He⁺ in a spherical cavity with a harmonic potential: Temple and Lehmann bounds

In atomic units, H = −½∇² − 2/r + 0.125r² acts in the 3D continuum region r < 3, with ψ = 0 at r = 3. Enclose E, the lowest level with ℓ = 3. Levels are counted within that sector.

Bounds, including intermediate ones, are rounded outwards (lower ones down, upper ones up). Gaps and percentages come from the printed numbers.

If E < ρ ≤ E₂, the second level, then (H − E)(H − ρ) ≥ 0. That gives Temple's E ≥ ⟨H⟩ − variance/(ρ − ⟨H⟩) whenever ⟨H⟩ < ρ. The term 0.125r² is at least 0. Removing the wall at r = 3 lowers every level, to the Coulomb level n = 3 + 2 = 5, so E₂ ≥ −2²/(2·5²) = −0.08000. A share 0.14 of the kinetic energy holds −2/r above its level n = 4, −0.125/0.14. The other 0.86 sees the empty cavity, whose second level exceeds 6.028, so E₂ ≥ 0.86·6.028 − 0.125/0.14 ≥ 4.291. The tangent 2/r ≤ (13/8)/r² + 8/13 turns the empty cavity's Bessel order 7/2 into 3. That function's second positive zero exceeds 9.761, so E₂ ≥ 9.761²/18 − 8/13 ≥ 4.677. Rounding down, take ρ = 4.6.

Put r = 3x and write the radial function as r³ f(x). On 0 < x < 1,
  Hf = [−4x f″ − 32f′ − (48 − 81x³)f]/(72x).
The measure is x⁸ dx, and f needs f(1) = 0. The first three basis functions are
  f₁ = 1 − x,  Hf₁ = −(2/9)/x + 2/3 + (9/8)x² − (9/8)x³
  f₂ = x − x²,  Hf₂ = −(4/9)/x + 1/3 + (2/3)x + (9/8)x³ − (9/8)x⁴
  f₃ = x² − x³,  Hf₃ = −1 + x + (2/3)x² + (9/8)x⁴ − (9/8)x⁵
i, j | ⟨fᵢ, fⱼ⟩ | ⟨fᵢ, Hfⱼ⟩ | ⟨Hfᵢ, Hfⱼ⟩
1, 1 | 1/495 | 5219/926640 | 704321/25945920
1, 2 | 1/660 | 59957/12972960 | ≈0.0272581962
2, 2 | 1/858 | 2573/648648 | ≈0.0286262977
1, 3 | 1/858 | 463/120120 | ≈0.0272166477
2, 3 | 1/1092 | 3953/1153152 | ≈0.0295029097
3, 3 | 1/1365 | 16603/5445440 | 148721/4775232

Alone, f₁ has ⟨H⟩ = 5219/1872 ≈ 2.79 and variance 5.665. Subtracting 5.665/1.81 ≈ 3.13 gives E ≥ −0.34.
The 2×2 secular equation ε² − 9.73006ε + 16.6691 ≈ 0 has roots 2.2194 and 7.5107 (rounded up), so E ≤ 2.2194. Lehmann's vector, which maximizes the Temple bound, is near
  f = 6f₁ − 5f₂ = 6 − 11x + 5x²,
  Hf = (8/9)/x + 7/3 − (10/3)x + (27/4)x² − (99/8)x³ + (45/8)x⁴,
with ⟨H⟩ = 19966/8883 ≈ 2.24766 and variance 0.18838. Subtracting 0.18838/2.3523 ≈ 0.08008 gives E ≥ 2.1675.
The 3×3 secular equation ε³ − 22.7937ε² + 126.251ε − 177.920 ≈ 0 has roots 2.1961, 5.2940 and 15.304 (rounded up), so E ≤ 2.1961. Lehmann's vector is near
  f = 13f₁ − 20f₂ + 8f₃ = 13 − 33x + 28x² − 8x³,
  Hf = 6/x − 6 − (16/3)x + (479/24)x² − (297/8)x³ + (63/2)x⁴ − 9x⁵,
with ⟨H⟩ = 430681/196112 ≈ 2.19610 and variance 0.003354. Subtracting 0.003354/2.404 ≈ 0.00140 gives E ≥ 2.19470.

More polynomials close the gap, which is given relative to Δ = E₂ − E ≈ 3.02:
functions | Ritz upper | Temple with Ritz's vector | Lehmann lower | gap/Δ | seconds
1 | 2.8 | −0.4 | −0.4 | 1.1 | 0.001
2 | 2.220 | 1.988 | 2.168 | 0.017 | 0.002
3 | 2.1961 | 2.1947 | 2.1947 | 4.6e-4 | 0.003
4 | 2.19590 | 2.19316 | 2.19495 | 3.1e-4 | 0.004
6 | 2.1957687 | 2.1957619 | 2.1957659 | 9.3e-7 | 0.007
8 | 2.1957684839 | 2.1957684786 | 2.1957684815 | 7.9e-10 | 0.01

The lower bound that each floor gives, with three functions (the last is min Hψ/ψ for a polynomial with one node):
floor | ρ | Lehmann
free atom | −0.08 | no bound
shared kinetic energy | 4.291 | 2.19458
inverse-square tangent | 4.677 | 2.19482
local energy | 5.21 | 2.19504
At ρ = 4.6, raising the lower bound from 2.1947 to 2.1957684815 closes 76% of the 3-function gap.

Local-energy bounds on the lowest level at four values of ℓ:
ℓ | lower | upper
0 | −1.9115 | −1.9114
1 | 0.0875 | 0.0876
2 | 1.1544 | 1.1545
3 | 2.1957 | 2.1958
So E lies above the lowest levels of ℓ = 0, 1 and 2.